XY triangular-lattice fragment of five spins with a mode that stretches one bond and shortens another

With Pauli matrices X, Y, Z, and no cut-off on the quanta, whose energy is the unit,
H = h + a†a + gV(a + a†), g = 0.5,
h = 0.25(X₁ + X₂ + X₃ + X₄ + X₅) + 0.25(X₁X₂ + Y₁Y₂ + X₂X₃ + Y₂Y₃ + X₂X₅ + Y₂Y₅ + X₃X₄ + Y₃Y₄ + X₃X₅ + Y₃Y₅ + X₄X₅ + Y₄Y₅),
V = X₂X₃ + Y₂Y₃ − X₂X₅ − Y₂Y₅.
Enclose the lowest energy E.

Bounds are rounded outwards (lower ones down, upper ones up). Gaps come from the printed numbers.

h has the lowest level −1.617. With |A|² = A†A, dropping |a + gV|² leaves h − 0.25V² ≥ −3.250, where
V² = 4 − 2(Z₂Z₃ + Z₂Z₅ + X₃X₅ + Y₃Y₅).
The bound ignores the commutators
C = [h, V] = 0.5i(Y₂Z₃ + Z₂Y₃ − Y₂Z₅ − Z₂Y₅) + 0.5i(X₁Z₂Y₃ − Y₁Z₂X₃ − X₁Z₂Y₅ + Y₁Z₂X₅ − X₂Z₃Y₄ + Y₂Z₃X₄ + X₂Y₃Z₅ − X₂Z₃Y₅ − Y₂X₃Z₅ + Y₂Z₃X₅ + X₂Y₄Z₅ − Y₂X₄Z₅) − i(Z₂X₃Y₅ − Z₂Y₃X₅),
D = [V, C] = −2X₂ − X₃ − X₅ − 2(X₁X₂ + Y₁Y₂ + X₂X₃ + Y₂Y₃ − Z₂Z₃ + X₂X₅ + Y₂Y₅ − Z₂Z₅ + X₃X₅ + Y₃Y₅) − X₃X₄ − Y₃Y₄ − X₄X₅ − Y₄Y₅ − 4Z₃Z₅ + 2X₂Y₃Y₅ − Y₂X₃Y₅ − Y₂Y₃X₅ + Z₂X₃Z₅ + Z₂Z₃X₅ + 2(X₁X₂Y₃Y₅ + Y₁Y₂X₃X₅) − X₁Y₂X₃Y₅ − X₁Y₂Y₃X₅ − Y₁X₂X₃Y₅ − Y₁X₂Y₃X₅ + Z₂X₃X₄Z₅ + Z₂Y₃Y₄Z₅ + Z₂Z₃X₄X₅ + Z₂Z₃Y₄Y₅,
C†C = 6 + X₁ + X₄ + 1.5(X₃ + X₅) + X₁X₃ + Y₁Y₃ + X₁X₅ + Y₁Y₅ + Y₂Y₃ − Z₂Z₄ + Y₂Y₅ − X₃X₅ − 0.5(Z₁Z₃ + Z₁Z₅ + Z₂Z₃ + Z₂Z₅ − X₃X₄ − Y₃Y₄ − X₄X₅ − Y₄Y₅) + 1.5(X₂X₃ + X₂X₅ − Y₃Y₅) − 3.5Z₃Z₅ + 0.5(X₁X₂X₃ + Y₁X₂Y₃ + X₁X₂X₅ + Y₁X₂Y₅ + Y₁X₃Y₅ + Y₁Y₃X₅ + X₂X₃X₄ + Y₂X₃Y₄ + Y₂X₃Y₅ + Y₂Y₃X₅ − Z₂X₃Z₅ − Z₂Z₃X₅ + X₂X₄X₅ + Y₂Y₄X₅) − X₁Y₃Y₅ + X₂Z₃Z₅ − Z₃X₄Z₅ + 3X₂X₃X₅ + 2X₂Y₃Y₅ + 0.5(X₁X₂X₃X₄ + X₁Y₂X₃Y₄ + Y₁X₂Y₃X₄ + Y₁Y₂Y₃Y₄ + X₁Y₂X₃Y₅ + X₁Y₂Y₃X₅ + Y₁X₂X₃Y₅ + Y₁X₂Y₃X₅ + X₁X₂X₄X₅ + X₁Y₂Y₄X₅ + Y₁X₂X₄Y₅ + Y₁Y₂Y₄Y₅ − Z₂X₃X₄Z₅ − Z₂Y₃Y₄Z₅ − Z₂Z₃X₄X₅ − Z₂Z₃Y₄Y₅) + X₁X₂X₃X₅ + X₁X₂Z₃Z₅ + Y₁Y₂Y₃Y₅ + Y₁Y₂Z₃Z₅ + Z₂Z₃Z₄Z₅ + 2(X₂X₃X₄X₅ + X₂Y₃X₄Y₅ + Y₂X₃Y₄X₅ + Y₂Y₃Y₄Y₅).

Eigenstates have ⟨[H, Va]⟩ = ⟨(C − V)a − gV²⟩ = 0. Adding cg times this and its adjoint turns the square into |a + g(1 − c)V − gcC|², and leaves h − g²[(1 + c²)V² − c(1 − c)D + c²C†C]. Its lowest level, a lower bound on E for any c, is at least −3.141 at c = 0.03, −3.079 at 0.05, −2.964 at 0.1, −3.019 at 0.15 and −3.144 at 0.2 (near the best of eleven values tried, 20 ms in all). For c = 0.1 the operator is
h − 0.2525V² + 0.0225D − 0.0025C†C.

The adiabatic bound works with the coordinate q = (a + a†)/2 instead. The zero-point energy of an oscillator of frequency κ gives a†a ≥ (1 − κ²)q² − (1 − κ)/2, and what is left can be minimized at each q. The lowest level of h + qV is concave in q, so it lies above its chords, and its slope is at most 2.9 in size. At q = 0, ±0.25, …, ±1.75 it is at least −1.618, −1.859, −2.419, −3.07, −3.747, −4.434, −5.127, −5.824. With κ = 0.15 the worst piece is −0.969 − 2.772q + 0.9775q² − 0.425, at q ≈ 1.418, so E ≥ −3.360. A finer and wider grid gives −3.359 at κ = 0.15, and a coherent state at q = 1.375 gives E ≤ −2.888.

Ritz gives −2.097 with 1 quantum, −2.451 with 2, −2.802 with 4 and −2.8994 with 8. From below, E ≥ x if every 32×32 pivot Fₙ = h + n − x − (n + 1)g²VFₙ₊₁⁻¹V is positive, where a completed square shows Fₙ ≥ n/2 for large n. With that and Ritz at 23 quanta, E is in [−2.9004661, −2.9004660] (70 ms). Relative to the shift from h's level (≈ 1.28) the gaps are 27% (square), 5.0% (commutator) and 36% (adiabatic).

uncertified means | h | V² | D | C†C
lowest level at c = 0 | −1.25 | 8.00 | 16.00 | 14.00
at c = 0.1 | −1.22 | 8.00 | 13.85 | 12.30
Ritz state, with ⟨a†a⟩ ≈ 1.9 | −0.98 | 7.87 | 2.86 | 8.66

As g varies, with the lower bounds on the left:
g | square | commutator (c) | adiabatic (κ) | E | coherent state
0.125 | −1.679 | −1.665 (0.25) | −1.693 (0.85) | [−1.650, −1.649] | −1.617
0.25 | −1.883 | −1.834 (0.25) | −1.946 (0.45) | [−1.769, −1.768] | −1.618
0.375 | −2.375 | −2.227 (0.15) | −2.512 (0.2) | [−2.112, −2.111] | −2.069
0.5 | −3.250 | −2.964 (0.1) | −3.359 (0.15) | [−2.901, −2.900] | −2.888
0.75 | −5.750 | −5.386 (0.05) | −5.830 (0.05) | [−5.346, −5.345] | −5.343
1 | −9.250 | −8.846 (0.03) | −9.322 (0.05) | [−8.827, −8.826] | −8.823